Stability against breakup of a biexciton with hole masses 8 and 1 and electron masses 8 and 1

Four point charges move in continuous three-dimensional space, with H = Σ pᵢ²/2mᵢ + Σᵢ<ⱼ qᵢqⱼ/rᵢⱼ and ħ = 1. Particles 1 to 4 have charges +1, −1, +1, −1 and masses 8, 8, 1, 1. E is the bottom of the spectrum, at zero total momentum. Labels such as 12 name groups of particles. Is there a bound state, and by how much?

All bounds are rounded outwards (lower ones down, upper ones up). Percentages come from the printed numbers and, except the first trial function's, are rounded down.

By the HVZ theorem the continuum starts at the lowest breakup into two fragments. A trial energy proves binding only against lower bounds on those. A fragment with no attraction counts as 0, and a pair with attraction −g/r and ν = 1/mᵢ + 1/mⱼ has −g²/(2ν). Triples are bounded below by a verified local energy (Barta) or by their pairs. Upper bounds come from Gaussians or from their own breakups. Rounded outwards:
12: g = 1, ν = 0.25, energy −2
14, 23: g = 1, ν = 1.125, energy [−0.444445, −0.444444]
34: g = 1, ν = 2, energy −0.25
123, 124: [−2.002960, −2.000000], not shown to be below its pair 12
134, 234: [−0.445205, −0.444444], not shown to be below its pair 14

The breakups, up to symmetry, are:
fragments | their charges | energy
12 + 34 | 0, 0 | −2.25
123 + 4 | +1, −1 | [−2.002960, −2.000000]
14 + 23 | 0, 0 | [−0.888890, −0.888888]
134 + 2 | +1, −1 | [−0.445205, −0.444444]
13 + 24 | +2, −2 | 0
The lowest is 12 + 34.

A first trial function is exp(−Σ aᵢⱼrᵢⱼ²), with a₁₂ = 4.5, a₁₄ = a₂₃ = 0.0015, a₃₄ = 0.070 and the rest zero. Its kinetic energy is (3/2)Σaν ≈ (3/2)(4.5 × 0.25 + 2 × 0.0015 × 1.125 + 0.070 × 2) ≈ 1.903. Each ⟨1/r⟩ is √(8/(πΩ)), where Ω is the pair's resistance in a network of conductances aᵢⱼ: Ω₁₂ = 0.2222, Ω₁₃ = Ω₂₄ = 336.9, Ω₁₄ = Ω₂₃ = 336.9, Ω₃₄ = 14.13. The potential energy is −3.385 + 2 × 0.08694 − 2 × 0.08694 − 0.4245 ≈ −3.810. The total, about −1.907, is 15% short of −2.250000.

Sums of such Gaussians, symmetrized and with every aᵢⱼ locally optimized as a random search adds terms, under a growing cap on their widths, give in ball arithmetic the upper bounds U. Margins are relative, and rounded down.
Gaussians | U | margin below −2.250000 | seconds
1 | −1.9072 | −15.3% | 0.07
3 | −2.1981 | −2.31% | 0.3
8 | −2.2439 | −0.272% | 0.9
20 | −2.249411 | −0.0262% | 1.8
60 | −2.249875 | −0.00556% | 3.7
200 | −2.249951 | −0.00218% | 15

The best U stays 4.9×10⁻⁵ above the fragments' upper bound, with ⟨r₁₄⟩ = 120 in the last trial state. So no binding is found, though these bounds don't exclude it. A separate splitting of H into triples gives E ≥ −2.2594, so the binding energy is at most 0.00940.